Two-sided bounds on the π ionization energies of 3-fluoropyrrole

3-Fluoropyrrole, C₄H₄FN, is the planar ring NH–CH–C(F)–CH–CH, numbered 1 to 5 in that order, with F6 on C3. The ring atoms lie on a circle in the yz plane, with z pointing from its centre to N1 and numbers increasing from +z towards +y, and outside bonds are radial. It has N1–C2 = 1.37, C2–C3 = 1.38, C3–C4 = 1.42, C4–C5 = 1.39, C5–N1 = 1.37, C3–F6 = 1.33, N–H = 1.01 and C–H = 1.09 Å. Ĥ is the Coulomb Hamiltonian of 8 π electrons (36 more are frozen) in 6 orbitals: π₁² π₂² π₃² π₄² of Hartree–Fock (RHF) in cc-pVDZ, and the 2 virtual π combinations closest to the STO-3G space. Its rounded integrals define a finite-basis problem, not the continuum one. Energies are in eV, with totals counted from E(RHF) = −307.674 Eh. The Fock levels are π₁ −18.56 (83% on F6), π₂ −15.56 (49% on N1), π₃ −9.51 (40% on C4), π₄ −8.22 (40% on C2), π₅ 7.58 (34% on C5) and π₆ 9.76 (38% on C3). Percentages are uncertified weights of orbitals on atoms and, below, of vectors in excitations i → a of the RHF determinant (only the largest are listed).

ψ is the lowest of 105 ¹A′ states (in Cs). Bound the vertical ionization energies I₁ ≤ I₂ ≤ …, counted within each symmetry, to ²A″ states of C₄H₄FN⁺ in the same orbitals, with trial spaces of up to n + 1 holes and n particles (1h, 2h1p, …) and sharp floors under higher levels. Bounds are rounded outwards. Widths are taken from the printed bounds; other table entries, intermediate steps and diagnostics use unrounded values.

As exceptions, the intervals for I + ε and comparisons between bounds come from the printed numbers. In the tables, the Ritz value θ₁ is an upper bound, and so is rounded up.

A converged Temple bound fixes ψ's energy at −1.2809. Counted from there, Ritz values θ_j are upper bounds on I_j. Let W be the Gram matrix of their residuals, with W₁₁ = σ₁². Let β_m be level m + 1, rounded down after an untimed diagonalization and proved by a Cholesky factorization, so that I_(m+1) ≥ β_m. If θ_m < β_m, the eigenvalues of the m×m matrix θ_j δ_jk − W_jk/√((β_m − θ_j)(β_m − θ_k)) are lower bounds on I₁ to I_m (Lehmann; Temple for m = 1).

²A″ has 210 states, beginning with 92% π₄ hole, 90% π₃ hole, 58% π₂ hole and 36% π₄² → π₅, and β₁ = 9.10, β₂ = 13.36 and β₃ = 16.12. The bare π₄ hole has θ = 8.216 + 1.281, and 32% of its variance is from 2h1p terms; its largest part is 15% π₂ π₄ → π₅. At 3h2p, θ₁ = 8.268, θ₂ = 9.157, W₁₁ = 1.526, W₂₂ = 2.048 and |W₁₂| = 0.008911. Temple gives I₁ ≥ 8.268 − 1.526/(9.10 − 8.268) ≈ 6.43. For m = 2 the diagonal is 8.268 − 1.526/5.092 = 7.97 and 9.157 − 2.048/4.203 = 8.67, and the coupling 0.008911/√(5.092×4.203) = 0.00193, so I₁ ≥ 7.96 and I₂ ≥ 8.67.
space | size | ms | θ₁ | σ₁ | I₁ ≥ (m = 1) | I₁ ≥ (m = 2) | I₁ ≥ (m = 3) | I₂ without β₁ | I₃ without β₂
1h | 4 | 0.8 | 9.50 | 4.96 | – | −1.59 | – | [3.13, 10.79] | ≤ 16.85
2h1p | 36 | 0.9 | 8.95 | 4.24 | −111 | 3.60 | 1.82 | [6.44, 10.05] | [6.67, 14.50]
3h2p | 120 | 2 | 8.27 | 1.24 | 6.43 | 7.96 | 8.07 | [8.84, 9.16] | [12.14, 13.47]
4h3p | 190 | 3 | 8.233 | 0.564 | 7.865 | 8.170 | 8.192 | [9.028, 9.116] | [13.04, 13.39]
At 2h1p, m = 2 is 22 times as tight as Temple.

The best bounds, including those from β, compare with Koopmans' theorem (ε is the Fock level, as rounded) as follows, for the distinct tabulated levels enclosed to within 2 eV:
state | largest part | I | width/I | Koopmans' −ε | I + ε
1 ²A″ | 92% π₄ hole | [8.192, 8.233] | 0.50% | 8.22 | [−0.028, 0.013]
2 ²A″ | 90% π₃ hole | [9.10, 9.116] | 0.18% | 9.51 | [−0.410, −0.394]
3 ²A″ | 58% π₂ hole | [13.36, 13.39] | 0.22% | 15.56 | [−2.20, −2.17]